Kambe's coupling scheme for a Heisenberg magnet on a graph of five sites and seven bonds

Site i has spin sᵢ and spin vector Sᵢ (ħ = 1). Find the lowest eigenvalue E₀, and the fields h at which the magnetization jumps when −hΣᵢ Sᵢᶻ is added, for
  (a) H = S₁·S₄ + S₁·S₅ + S₂·S₃ + S₂·S₄ + S₂·S₅ + S₃·S₄ + S₃·S₅, with spin 1/2 on sites 1, 2 and 3; 5/2 on sites 4 and 5
  (b) H = S₁·S₄ + S₁·S₅ − S₂·S₃ + S₂·S₄ + S₂·S₅ + S₃·S₄ + S₃·S₅, with all spins 1/2
  (c) H = S₁·S₄ + S₁·S₅ + 6S₂·S₃ + S₂·S₄ + S₂·S₅ + S₃·S₄ + S₃·S₅, with all spins 1/2
  (d) H = 3S₁·S₄ + 3S₁·S₅ + S₂·S₃ + 3S₂·S₄ + 3S₂·S₅ + 3S₃·S₄ + 3S₃·S₅, with all spins 1/2

(a) Let A = S₂ + S₃, B = S₁ + A, C = S₄ + S₅, S = B + C. Then
  H = S₂·S₃ + B·C = (1/2)A² − (1/2)B² − (1/2)C² + (1/2)S² − 3/4.
These squares commute, a group of spin p has the square p(p + 1), and only the triangle rule ties their spins. For each spin of each group, keep the least sum of the terms within it, with the spins of its two parts that reach it:
  For A, spin 0 gives 0; 1 gives 1
  For B, spin 1/2 from (1/2, 0) gives −3/8; 3/2 from (1/2, 1) gives 1 − 15/8 = −7/8
  For C, spin 0 gives 0; 1 gives −1; 2 gives −3; 3 gives −6; 4 gives −10; 5 gives −15
  For S, spin 1/2 from (3/2, 2) gives −7/8 − 3 + 3/8 = −7/2; 3/2 from (3/2, 3) gives −7/8 − 6 + 15/8 = −5; 5/2 from (3/2, 4) gives −7/8 − 10 + 35/8 = −13/2; 7/2 from (3/2, 5) gives −7/8 − 15 + 63/8 = −8; 9/2 from (3/2, 5) gives −7/8 − 15 + 99/8 = −7/2; 11/2 from (3/2, 5) gives −7/8 − 15 + 143/8 = 2; 13/2 from (3/2, 5) gives −7/8 − 15 + 195/8 = 17/2

So E₀ = −8 − 3/4 = −35/4, at total spin 7/2. Minimizing each square separately would give −69/4, 97% too low. The slopes of the lower convex hull of the last line are the fields: the magnetization jumps to 9/2 at h = 9/2, to 11/2 at h = 11/2 and to 13/2 at h = 13/2.

(b) With the same groups,
  H = −S₂·S₃ + B·C = −(1/2)A² − (1/2)B² − (1/2)C² + (1/2)S² + 3/4.
The least partial sums are
  For A, spin 0 gives 0; 1 gives −1
  For B, spin 1/2 from (1/2, 1) gives −1 − 3/8 = −11/8; 3/2 from (1/2, 1) gives −1 − 15/8 = −23/8
  For C, spin 0 gives 0; 1 gives −1
  For S, spin 1/2 from (3/2, 1) gives −23/8 − 1 + 3/8 = −7/2; 3/2 from (3/2, 1) gives −23/8 − 1 + 15/8 = −2; 5/2 from (3/2, 1) gives −23/8 − 1 + 35/8 = 1/2

So E₀ = −7/2 + 3/4 = −11/4, at total spin 1/2. Every square is at its own optimum. The magnetization jumps to 3/2 at h = 3/2 and to 5/2 at h = 5/2.

(c) With the same groups,
  H = 6S₂·S₃ + B·C = 3A² − (1/2)B² − (1/2)C² + (1/2)S² − 9/2.
The least partial sums are
  For A, spin 0 gives 0; 1 gives 6
  For B, spin 1/2 from (1/2, 0) gives −3/8; 3/2 from (1/2, 1) gives 6 − 15/8 = 33/8
  For C, spin 0 gives 0; 1 gives −1
  For S, spin 1/2 from (1/2, 1) gives −3/8 − 1 + 3/8 = −1; 3/2 from (1/2, 1) gives −3/8 − 1 + 15/8 = 1/2; 5/2 from (3/2, 1) gives 33/8 − 1 + 35/8 = 15/2

So E₀ = −1 − 9/2 = −11/2, at total spin 1/2. Minimizing each square separately would give −7, 27% too low. The magnetization jumps to 3/2 at h = 3/2 and to 5/2 at h = 7.

(d) With the same groups,
  H = S₂·S₃ + 3B·C = (1/2)A² − (3/2)B² − (3/2)C² + (3/2)S² − 3/4.
The least partial sums are
  For A, spin 0 gives 0; 1 gives 1
  For B, spin 1/2 from (1/2, 0) gives −9/8; 3/2 from (1/2, 1) gives 1 − 45/8 = −37/8
  For C, spin 0 gives 0; 1 gives −3
  For S, spin 1/2 from (3/2, 1) gives −37/8 − 3 + 9/8 = −13/2; 3/2 from (3/2, 1) gives −37/8 − 3 + 45/8 = −2; 5/2 from (3/2, 1) gives −37/8 − 3 + 105/8 = 11/2

So E₀ = −13/2 − 3/4 = −29/4, at total spin 1/2. Minimizing each square separately would give −33/4, 14% too low. The magnetization jumps to 3/2 at h = 9/2 and to 5/2 at h = 15/2.